Casimir bounds for a Heisenberg magnet on a tree of ten sites

Site i has spin sᵢ and spin vector Sᵢ (ħ = 1). Enclose the lowest eigenvalue E₀ of
  (a) H = S₁·S₂ + S₂·S₃ + S₃·S₄ + S₃·S₅ + S₅·S₆ + S₆·S₇ + S₆·S₈ + S₈·S₉ + S₉·S₁₀, with all spins 1/2
  (b) H = 2S₁·S₂ + 3S₂·S₃ + S₃·S₄ + 3S₃·S₅ + 3S₅·S₆ + S₆·S₇ + S₆·S₈ + 2S₈·S₉ + 2S₉·S₁₀, with spin 1/2 on sites 1, 2, 3, 4, 8, 9 and 10; 1 on sites 5, 6 and 7
  (c) H = 5S₁·S₂ + S₂·S₃ + S₃·S₄ + S₃·S₅ + 5S₅·S₆ + S₆·S₇ + 3S₆·S₈ + 5S₈·S₉ + S₉·S₁₀, with all spins 1/2

Bounds are rounded outwards (lower ones down, upper ones up). Percentages come from the rounded numbers as printed.

(a) Giving each term its own lowest eigenvalue, E₀ ≥ −27/4. Larger blocks can do better, and the addition of angular momenta solves some of them.

If the spins of two groups of sites add up to p ≥ q, the scalar product of their spin vectors is at least −q(p + 1). Allowing stars (a site with some of its neighbours), write H as the sum of the left sides in
  S₁·S₂ ≥ −(1/2)·(3/2) = −3/4
  S₃·(S₂ + S₄ + S₅) ≥ −(1/2)·(5/2) = −5/4
  S₆·(S₅ + S₇ + S₈) ≥ −5/4
  S₉·(S₈ + S₁₀) ≥ −(1/2)·2 = −1
So E₀ ≥ −17/4 = −4.25.

For an upper bound, take the state with
  S₄ + S₅ (spin 1) and S₃ coupled to spin 1/2 up, with scalar product −1 and ⟨S₃ᶻ⟩ = −1/6, ⟨S₄ᶻ⟩ = ⟨S₅ᶻ⟩ = 1/3
  S₇ + S₈ (spin 1) and S₆ coupled to spin 1/2 up, with scalar product −1 and ⟨S₆ᶻ⟩ = −1/6, ⟨S₇ᶻ⟩ = ⟨S₈ᶻ⟩ = 1/3
  the singlets S₁·S₂ = S₉·S₁₀ = −3/4
In a group of sites at its largest spin p, Sᵢ acts as sᵢ/p times the group's spin, and an inner bond gives sᵢsⱼ. The moments follow from a rule: if spins p and q are coupled to total spin S with Sᶻ = S, the first has the mean z component [S(S+1) + p(p+1) − q(q+1)]/(2S + 2). A bond between separate factors of the state gives ⟨Sᵢᶻ⟩⟨Sⱼᶻ⟩. This gives ⟨H⟩ = −3/4 − 1/2 − 1/2 + (1/3)·(−1/6) − 1/2 − 1/2 − 3/4 = −32/9 ≤ −3.5555.

Hence −4.25 ≤ E₀ ≤ −3.5555, a gap of 20% of the trial energy's depth below the spectrum's mean (at 0). Numerically (uncertified) E₀ ≈ −3.9780, so the upper bound has 61% of the slack.

(b) Term by term, E₀ ≥ −39/2.

Allowing stars, write H as the sum of the left sides in
  2S₂·(S₁ + S₃) ≥ −2·(1/2)·2 = −2
  S₃·(S₂ + S₄ + S₅) ≥ −(1/2)·3 = −3/2
  2S₅·(S₃ + S₆) ≥ −2·1·(5/2) = −5
  S₆·(S₅ + S₇ + S₈) ≥ −1·(7/2) = −7/2
  2S₉·(S₈ + S₁₀) ≥ −2
The shared terms add up: 2 + 1 = 3 for S₂·S₃, S₅·S₆; 1 + 2 = 3 for S₃·S₅. So E₀ ≥ −14.

For an upper bound, take the state with
  S₅ + S₇ (spin 2) and S₃ + S₆ (spin 3/2) coupled to spin 1/2 up, with scalar product −9/2 and ⟨S₃ᶻ⟩ = −1/6, ⟨S₅ᶻ⟩ = ⟨S₇ᶻ⟩ = 1/2, ⟨S₆ᶻ⟩ = −1/3
  S₈ + S₁₀ (spin 1) and S₉ coupled to spin 1/2 up, with scalar product −1 and ⟨S₈ᶻ⟩ = ⟨S₁₀ᶻ⟩ = 1/3, ⟨S₉ᶻ⟩ = −1/6
  the singlet S₁·S₂ = −3/4
  S₄ᶻ = 1/2
This gives ⟨H⟩ = 2·(−3/4) + (−1/6)·(1/2) + 3·(−3/4) + 3·(−3/2) − 3/2 + (−1/3)·(1/3) + 2·(−1/2) + 2·(−1/2) = −215/18 ≤ −11.9444.

Hence −14 ≤ E₀ ≤ −11.9444, a gap of 17% of the trial energy's depth below the spectrum's mean (at 0). Numerically E₀ ≈ −13.1046, so the upper bound has 56% of the slack.

(c) Term by term, E₀ ≥ −69/4.

Allowing stars, write H as the sum of the left sides in
  5S₁·S₂ ≥ −5·(1/2)·(3/2) = −15/4
  2S₅·S₆ ≥ −2·(1/2)·(3/2) = −3/2
  4S₈·S₉ ≥ −4·(1/2)·(3/2) = −3
  S₃·(S₂ + S₄ + S₅) ≥ −(1/2)·(5/2) = −5/4
  2S₆·(S₅ + S₈) ≥ −2
  S₆·(S₅ + S₇ + S₈) ≥ −5/4
  S₉·(S₈ + S₁₀) ≥ −1
Here 2 + 2 + 1 = 5 for S₅·S₆; 4 + 1 = 5 for S₈·S₉; 2 + 1 = 3 for S₆·S₈. So E₀ ≥ −55/4 = −13.75.

For an upper bound, take 5a − b, where a = (1,2)(3,4)(5,6)(7,10)(8,9), b = (1,2)(3,4)(5,9)(6,8)(7,10) are products of singlets (↑↓ − ↓↑)/√2. Between two of them, Sᵢ·Sⱼ is −3/4 or 3/4 times the overlap if their bonds link i to j in an odd or even number of steps, and otherwise 0. So
  ⟨a|H|a⟩ = (3/4)(−5 − 1 − 5 − 5) = −12
  ⟨a|b⟩ = −1/2, ⟨a|H|b⟩ = (−3/8)(−5 − 1 − 5 − 3 − 5) = 57/8
  ⟨b|H|b⟩ = (3/4)(−5 − 1 − 3) = −27/4
and ⟨H⟩ = [25·(−12) − 10·(57/8) − 27/4]/[25 − 10·(−1/2) + 1] = −378/31 ≤ −12.1935.

Hence −13.75 ≤ E₀ ≤ −12.1935, a gap of 13% of the trial energy's depth below the spectrum's mean (at 0). Numerically E₀ ≈ −12.3632, so the lower bound has 89% of the slack.